Combining N-representability conditions on a budget: one C=C bond and one C–O σ bond of the molecule BC(=C)O with its C2–O bond stretched to 3.55 Å

The molecule C₂H₅BO (SMILES BC(=C)O, with its heavy atoms numbered from the left), with its C2–O bond stretched from 1.37 to 3.55 Å. Bond lengths in Å: C2–C3 1.34. We keep 6 electrons in 6 localized RHF/6-31G orbitals, and freeze the other 24. Filled in the mean field: 1 = σ(C2–C3), 2 = π(C2–C3), 3 = σ(C2–O). Empty: 4 = σ*(C2–O), 5 = π*(C2–C3), 6 = σ*(C2–C3).

H = Σ h_pq E_pq + ½ Σ (pq|rs)(E_pq E_rs − δ_qr E_ps), where E_pq = a_p†a_q + b_p†b_q, and a and b annihilate up and down electrons. Our bounds are for this finite model, defined by these rounded integrals, with h_pq = h_qp, (pq|rs) = (qp|rs) = (rs|pq) and all others zero. Repulsion integrals under 8 were replaced by their mean field. All energies are in millihartree.
h11 = −3120, h22 = −2258, h33 = −1586, h44 = −2021, h55 = −2035, h66 = −1831, h13 = 9, h14 = 22, h16 = −99, h25 = −92, h34 = −361, h36 = −78, h46 = −84
(11|11) = 754, (11|22) = 501, (11|33) = 222, (11|44) = 437, (11|55) = 519, (11|66) = 678, (22|22) = 438, (22|33) = 203, (22|44) = 369, (22|55) = 456, (22|66) = 485, (33|33) = 484, (33|44) = 345, (33|55) = 203, (33|66) = 221, (44|44) = 489, (44|55) = 376, (44|66) = 435, (55|55) = 506, (55|66) = 525, (66|66) = 662
(12|12) = 60, (13|13) = 10, (14|14) = 31, (15|15) = 26, (16|16) = 147, (24|24) = 13, (25|25) = 137, (26|26) = 26, (34|34) = 168, (36|36) = 10, (45|45) = 14, (46|46) = 32, (56|56) = 42
(11|13) = −16, (11|14) = −22, (11|16) = 9, (11|34) = 141, (11|36) = 35, (11|46) = −12, (22|14) = −10, (22|16) = 16, (22|25) = 22, (22|34) = 112, (22|36) = 20, (22|46) = −12, (33|13) = 8, (33|14) = 10, (33|16) = 28, (33|25) = 35, (33|34) = −129, (33|36) = −19, (33|46) = 18, (44|13) = 10, (44|14) = 8, (44|16) = 89, (44|25) = 94, (44|34) = 83, (55|13) = −8, (55|14) = −8, (55|16) = −10, (55|25) = −12, (55|34) = 115, (55|36) = 24, (55|46) = −11, (66|13) = −12, (66|14) = −15, (66|34) = 138, (66|36) = 33, (66|46) = −11
(12|56) = 46, (13|14) = 16, (13|16) = 14, (13|25) = 11, (13|46) = 14, (14|36) = 10, (14|46) = 27, (15|26) = 26, (16|25) = 107, (16|34) = 39, (24|45) = 12, (25|34) = 40, (34|36) = 22, (34|46) = −10, (36|46) = 11

What is the best lower bound on the energy E of the lowest singlet that we can find, if the conditions that we add to P, Q and G may cost 2000 in all? The variational 2-RDM (two-electron reduced density matrix) lower bound, or bootstrap, is a semidefinite program. Its unknowns are the one- and two-body moments (expectation values), and it minimizes ⟨H⟩ under conditions that the true state meets. The moments that it finds, the minimizer, need not be those of any state. They can be taken real, and averaged over spin rotations and the changes of orbitals' signs that leave H unchanged. We start with the sum rules ⟨N⟩ = 6, ⟨E_pq N⟩ = 6⟨E_pq⟩ and ⟨S²⟩ = 0, and with ⟨O†O⟩ ≥ 0 for every O that removes two electrons (the P condition), adds two (Q) or moves one (G).

For orbital 1, say, α1 = a1†a1, β1 = b1†b1, α1′ = 1 − α1, n1 = E11, m1 = 2 − n1, S1 is its spin, and z1 and s1 project on zero and single occupation. A configuration lists the number of electrons in each orbital. The upper bound comes from a trial state, here the lowest singlet eigenvector, at −8823.409. Its main configurations, with their weights rounded down, are 222000 71.1%, 220200 13.5%, 221100 9.1%, 202020 2.1%, 220101 0.61%, 112011 0.58%. Numbers are computed in floating point unless they are called proved. Proved bounds are rounded outwards. Unproved energies and gains can be off by 1 in their last digit, as we round them so that they add up. Working uses the printed numbers, an expectation value given without working uses the unrounded moments, and a 0 may be a small number rounded.

P, Q and G give −8829.323, which leaves a gap of 5.914. We show a few of the moments, rounded, in units of 10⁻⁴. We mostly pick ones that differ a lot from the trial state's, or that a test below depends on.
moment | meaning | trial state | minimizer
m1m3 | holes in σ(C2–C3) times holes in σ(C2–O) | 79 | 212
m1n4 | holes in σ(C2–C3) times electrons in σ*(C2–O) | 85 | 216
m1n6 | holes in σ(C2–C3) times electrons in σ*(C2–C3) | 217 | 300
m2n4 | holes in π(C2–C3) times electrons in σ*(C2–O) | 363 | 302
m2n5 | holes in π(C2–C3) times electrons in π*(C2–C3) | 1355 | 1559
E52E43 | electrons from π(C2–C3) to π*(C2–C3) and from σ(C2–O) to σ*(C2–O) | −925 | −1364
E61E52 | electrons from σ(C2–C3) to σ*(C2–C3) and from π(C2–C3) to π*(C2–C3) | −1548 | −1675
Against the trial state, the minimizer changes the terms of H that move no electrons by +8.06. Among the others, it saves most on moving two electrons from π(C2–C3) and σ(C2–O) to σ*(C2–O) and π*(C2–C3) (−3.51), then two electrons from σ(C2–C3) and π(C2–C3) to π*(C2–C3) and σ*(C2–C3) (−3.22), then an electron from π(C2–C3) to π*(C2–C3) (−2.30).

Erdahl's T1 condition is ⟨O†O + OO†⟩ ≥ 0 for any sum O of products of three annihilators. The three-body terms cancel. T2 is like T1, but for products of a creator followed by two annihilators. The negative eigenvalues of the whole T1 matrix, over spin orbitals, add up to −1659 in those units, with most weight on products of the orbitals 345 (10%), 146 (9%), 235 (8%) and 234 (8%). Those of T2 add up to −7785, led by 4†25 (4%), 2†34 (4%), 4†34 (4%) and 3†34 (3%).

To find the numbered tests, we scan thousands of simple inequalities at the minimizer, and pick a few that it breaks, favouring short ones with a large estimated gain.

(1) X = β2′ + α4 + α6 − α1′ − β5 takes integer values, so X(X − 1) ≥ 0.
⟨½X(X − 1)⟩ = ⟨α1′ + β5 − α1′β2′ − α1′α4 + α1′β5 − α1′α6 + β2′α4 − β2′β5 + β2′α6 − α4β5 + α4α6 − β5α6⟩ = 95 + 443 − 49 − 49 + 40 − 89 + 81 − 432 + 50 − 101 + 34 − 54 = −31, which is impossible. The trial state gives 8.2. Mixing in 31/39.2 ≈ 79% of the trial state would repair it, so alone it can close at most that much of the gap.

(2) This tests the amplitude for moving an electron from σ(C2–O) to σ*(C2–C3) with the T1 operators u = a1b4a6, v = a1b3a4 and w = a3a6b6, writing (u,v) for ⟨u†v + vu†⟩.
(u,u) = ⟨α1β4α6 + α1′β4′α6′⟩ = ⟨α1′ − α1′β4 − α1′α6 + β4α6⟩ = 95 − 60 − 89 + 70 = 16
(v,v) = ⟨α1β3α4 + α1′β3′α4′⟩ = ⟨α4 + α1′β3′ − α1′α4 − β3′α4⟩ = 2005 + 59 − 49 − 1498 = 517
(w,w) = ⟨α3α6β6 + α3′α6′β6′⟩ = ⟨α3′ − α3′α6 − α3′β6 + α6β6⟩ = 2047 − 76 − 73 + 60 = 1958
(u,v) = ⟨a6†b4†b3a4⟩ = −131
(u,w) = ⟨−a3†b6†b4a1⟩ = 152
(v,w) = 0
For O = 12u + 3v − w, (O,O) = 144(16) + 9(517) + 1958 + 72(−131) − 24(152) − 6(0) = −4165, which is impossible. The trial state gives 2330.

(3) This tests the amplitude for moving an electron from σ*(C2–O) to σ*(C2–C3) with the T1 operators u = a1b4a6, v = a1a4b4 and w = a3a6b6.
(u,u) = ⟨α1β4α6 + α1′β4′α6′⟩ = ⟨α1′ − α1′β4 − α1′α6 + β4α6⟩ = 95 − 60 − 89 + 70 = 16
(v,v) = ⟨α1α4β4 + α1′α4′β4′⟩ = ⟨α1′ − α1′α4 − α1′β4 + α4β4⟩ = 95 − 49 − 60 + 1467 = 1453
(w,w) = ⟨α3α6β6 + α3′α6′β6′⟩ = ⟨α3′ − α3′α6 − α3′β6 + α6β6⟩ = 2047 − 76 − 73 + 60 = 1958
(u,v) = ⟨a6†a4α1′ − a6†a4β4⟩ = 7 − 223 = −216
(u,w) = ⟨−a3†b6†b4a1⟩ = 152
(v,w) = 0
For O = 13u + 2v − w, (O,O) = 169(16) + 4(1453) + 1958 + 52(−216) − 26(152) − 4(0) = −4710, which is impossible. The trial state gives 2430.

(4) X = α2′ + β2′ + α4 − α5 − β5 takes integer values, so X(X − 1) ≥ 0.
⟨½X(X − 1)⟩ = ⟨α5 + β5 + α2′β2′ + α2′α4 + β2′α4 − α2′α5 − β2′α5 − α2′β5 − β2′β5 − α4α5 − α4β5 + α5β5⟩ = 443 + 443 + 344 + 70 + 81 − 432 − 348 − 348 − 432 − 78 − 101 + 334 = −24, which is impossible. The trial state gives 11.3.

Braces limit O to some orbitals. Three sets in braces give the orbitals for each of O's three factors. Doublet or quartet limits O to that spin. Three-positivity is ⟨O†O⟩ ≥ 0 for every O with terms of degree one and three, with the three-body moments as new unknowns.
A condition's cost is its number of Lagrange multipliers: one for an equation or inequality, and r(r + 1)/2 for each spin block with r rows, which makes 2034 for P, Q and G. Its least eigenvalue is that of its matrix at the current minimizer, in the moments' units, with a row for each distinct product of operators. Its gain is the rise in the bound when we add it and solve again. Higher moments are chosen to make the least eigenvalue as large as possible, even where kept conditions share them.
These are the candidates, each tried on its own. Some come from the tests. The others are of types drawn at random, with any orbitals picked from many choices for a large estimated gain, at this minimizer or at the one with another candidate added.
condition | cost | least eigenvalue | gain
(a) (1) alone | 1 | – | 0.071
(b) (4) for every choice of orbitals | 60 | – | 0.032
(c) quartet T1 | 210 | −14 | 0.364
(d) T2 on {3,4,6} | 423 | −20 | 0.119
(e) T1 on {1,2,6}{1,4,6}{1,2,3,6} | 551 | −53 | 1.379
(f) doublet T2 on {1,2,3,4,5}†{3}{1,2,3,4} | 630 | −58 | 0.528
(g) three-positivity on {1,2,5} | 1094 | −5.2 | 0.036
(h) T2 on {1,3,4,6}†{1,4}{3,4,6} | 1200 | −45 | 1.440

Do the gains add? We try some pairs.
conditions | cost | sum of their gains | gain together
(a) and (d) | 424 | 0.190 | 0.184
(a) and (f) | 631 | 0.599 | 0.535
(a) and (g) | 1095 | 0.107 | 0.103
(b) and (e) | 611 | 1.411 | 1.379
(b) and (h) | 1260 | 1.472 | 1.441
(c) and (d) | 633 | 0.483 | 0.448
(c) and (e) | 761 | 1.743 | 1.607
(d) and (g) | 1517 | 0.155 | 0.149
(e) and (g) | 1645 | 1.415 | 1.574
(e) and (h) | 1751 | 2.819 | 1.747
(f) and (g) | 1724 | 0.564 | 0.558
(f) and (h) | 1830 | 1.968 | 1.836
Of these pairs, (e) and (h) overlap most, by 1.072. (e) and (g) help each other most, by 0.159.

These are all the combinations that fit the budget and leave no room for another candidate.
conditions | cost | sum of their gains | gain together
(a), (b), (c), (d), (e) and (f) | 1875 | 2.493 | 2.065
(a), (b), (c), (d) and (g) | 1788 | 0.622 | 0.550
(a), (b), (c), (d) and (h) | 1894 | 2.026 | 1.747
(a), (b), (c), (e) and (g) | 1916 | 1.882 | 1.704
(a), (b), (c), (f) and (g) | 1995 | 1.031 | 0.982
(a), (b), (e) and (h) | 1812 | 2.922 | 1.747
(a), (b), (f) and (h) | 1891 | 2.071 | 1.836
(a), (c), (e) and (h) | 1962 | 3.254 | 1.978
We keep (a), (b), (c), (d), (e) and (f). Adding up the separate gains would have chosen (a), (c), (e) and (h), and lost 0.087.

The gap is now 3.849. What is still wrong with the minimizer?
moment | meaning | trial state | minimizer
z1 | σ(C2–C3) empty | 33 | 50
m2m3 | holes in π(C2–C3) times holes in σ(C2–O) | 363 | 201
m3n5 | holes in σ(C2–O) times electrons in π*(C2–C3) | 364 | 208
S1·S5 | spin correlation of σ(C2–C3) and π*(C2–C3) | 19 | 30
E52 | an electron from π(C2–C3) to π*(C2–C3) | −1079 | −1076
Against the trial state, the minimizer changes the terms of H that move no electrons by +4.75. Among the others, it saves most on moving an electron from π(C2–C3) to π*(C2–C3) (−1.92), then two electrons from π(C2–C3) and σ(C2–O) to σ*(C2–O) and π*(C2–C3) (−1.82), then a pair from π(C2–C3) to π*(C2–C3) (−1.42).

The negative eigenvalues of T1 add up to −728, led by 334 (9%), 234 (8%), 245 (7%) and 344 (6%). Those of T2 add up to −3642, led by 3†25 (5%), 4†34 (4%), 4†25 (3%) and 3†15 (3%).

(5) The spin of π*(C2–C3) can couple to σ(C2–C3) only while that holds one electron, and S1·S5 is −¾ in a singlet and ¼ in a triplet. So S1·S5 ≤ ¼ s1.
⟨¼ s1 − S1·S5⟩ = ¼(85) − 30 = −8.75, which is impossible. The trial state gives 5.4.

T2′ extends T2 by letting each of its two squares add its own single annihilators, on any of the same orbitals, to O.
Leaving out each addition in turn would lose 0.000, 0.000, 0.252, 0.085, 1.024 and 0.411. So (4) for every choice of orbitals, for one, could now be dropped. For comparison, P, Q and G would leave 1.895 with all of T1 at a cost of 2695, or 0.318 with all of T2′ at a cost of 30201.

For the conditions that we kept, the Lagrange multipliers write H as a constant plus terms with nonnegative expectation values (a sum-of-squares certificate, too long to print). Rounding them and the trial state, checking in exact arithmetic and rounding the result outwards proves −8827.258 ≤ E ≤ −8823.408.
Evaluating the certificate in the trial state shows where the remaining gap is, rounded so as to add up: 0.294 in P, 0.523 in Q, 1.721 in G, 0.210 in quartet T1, 0.105 in T2 on {3,4,6}, 0.673 in T1 on {1,2,6}{1,4,6}{1,2,3,6} and 0.323 in doublet T2 on {1,2,3,4,5}†{3}{1,2,3,4}. The other conditions have under 0.001 each.